Certified correlations of a spin-½ Heisenberg strip with three sites, three triangles and four squares per cell

Each cell n ∈ ℤ has spins aₙ, bₙ and cₙ of length ½ (ħ = 1), and

H = Σₙ [aₙ·bₙ + bₙ·cₙ + aₙ·cₙ + aₙ·aₙ₊₁ + cₙ·cₙ₊₁ + bₙ·aₙ₊₁ + cₙ·bₙ₊₁].

Bound the mean of O = aₙ·cₙ, averaged over n, in every ground state, and then other correlations.

Bounds are rounded outwards (lower ones down, upper ones up). Widths come from the printed bounds.

The spectrum of O runs from −0.75 to 0.25. A matrix-product state of bond dimension χ = 48 has energy at most U = −1.5468 per cell. A ground state of H is a trial state for H + tΣₙO, so if that operator's energy is at least L(t), then t⟨O⟩ ≥ L(t) − U.

For t = 2, that operator is the sum of the translates of

K = 0.62 a₁·b₁ + 0.38 a₂·b₂ + 0.38 b₁·c₁ + 0.62 b₂·c₂ + 1.5 a₁·c₁ + 1.5 a₂·c₂ + a₁·a₂ + c₁·c₂ + b₁·a₂ + c₁·b₂.

The sectors of K begin at −2.808 for total spin 0, −2.814 for 1, −0.819 for 2 and 2.25 for 3. So ⟨O⟩ ≥ (−2.814 + 1.5468)/2 ≥ −0.634.

For t = −1, take

K = a₂·b₂ + b₂·c₂ + a₂·a₃ + c₁·c₂ + b₂·a₃ + c₁·b₂.

The sectors of K begin at −1.5 for total spin ½, −1 for 3/2 and 1.5 for 5/2. So ⟨O⟩ ≤ (−1.5 + 1.5468)/(−1) ≤ −0.046.

Averaged over translations, any state's density matrix on the consecutive sites a₁, b₁, c₁, a₂, b₂, c₂, a₃, b₃, c₃, a₄, b₄ (written a₁…b₄) has equal marginals on its first and last eight spins. Minimizing the energy over all such matrices, at round values of t picked with hindsight from the optimization below, gives:

t | L(t) | ⟨O⟩
−1 | −1.372 | ≤ −0.174
−0.5 | −1.428 | ≤ −0.237
−0.2 | −1.5105 | ≤ −0.181
0.2 | −1.6650 | ≥ −0.591
0.5 | −1.803 | ≥ −0.513
1 | −2.062 | ≥ −0.516

With t optimized for each side, and shown rounded, the interval closes as follows. Each row rests on separate certificates, which are not printed. At infinite t, H drops out, which leaves a bound on O alone, such as an end of its spectrum. Widths are fractions of the operator's spectral range.

best cluster tried of each length, by L(0) | L(0) | best t (lower, upper) | ⟨O⟩ | width | time
c₁…a₃ | −1.958 | ∞, −1.0 | −0.75 to −0.046 | 70% | 0.06 s
a₁…c₂ | −1.823 | 2.62, −1.0 | −0.627 to −0.046 | 58% | 0.08 s
a₁…a₃ | −1.721 | 2.01, −0.99 | −0.604 to −0.046 | 56% | 0.1 s
a₁…b₃ | −1.649 | 1.2, −0.87 | −0.550 to −0.049 | 50% | 0.2 s
a₁…c₃ | −1.612 | 0.97, −0.5777 | −0.535 to −0.187 | 35% | 0.3 s
a₁…a₄ | −1.598 | 0.83, −0.576 | −0.523 to −0.224 | 30% | 0.6 s
a₁…b₄ | −1.582 | 0.67, −0.472 | −0.509 to −0.239 | 27% | 2 s

Without any U, a₁…b₄ allows −0.75 to 0.25; with U = −0.954 (χ = 1), −0.741 to 0.25; with U = −1.272 (χ = 2), −0.680 to 0.096; with U = −1.472 (χ = 4), −0.584 to −0.123; with U = −1.52 (χ = 8), −0.542 to −0.190.

The same method bounds other means. The last two columns, from the density matrix that gives L(0) and from the trial state, are uncertified.

operator | spectral range | proved on a₁…b₄ | width | at L(0) | trial state
aₙ·bₙ | 1 | −0.351 to 0.087 | 44% | −0.103 | −0.084
aₙ·cₙ | 1 | −0.509 to −0.239 | 27% | −0.392 | −0.379
aₙ·aₙ₊₁ | 1 | −0.309 to −0.030 | 28% | −0.155 | −0.175
bₙ·aₙ₊₁ | 1 | −0.549 to −0.062 | 49% | −0.337 | −0.325
cₙ·aₙ₊₁ | 1 | 0.093 to 0.239 | 15% | 0.186 | 0.184
bₙ·bₙ₊₁ | 1 | −0.246 to 0.140 | 39% | 0.014 | −0.036
aₙ·bₙ₊₁ | 1 | −0.068 to 0.231 | 30% | 0.160 | 0.155
cₙ·aₙ₊₂ | 1 | −0.137 to 0.170 | 31% | 0.040 | 0.029
aₙ·cₙ₊₁ | 1 | −0.113 to 0.183 | 30% | 0.026 | 0.064

The signs of ⟨aₙ·bₙ⟩, ⟨bₙ·bₙ₊₁⟩, ⟨aₙ·bₙ₊₁⟩, ⟨cₙ·aₙ₊₂⟩ and ⟨aₙ·cₙ₊₁⟩ stay open.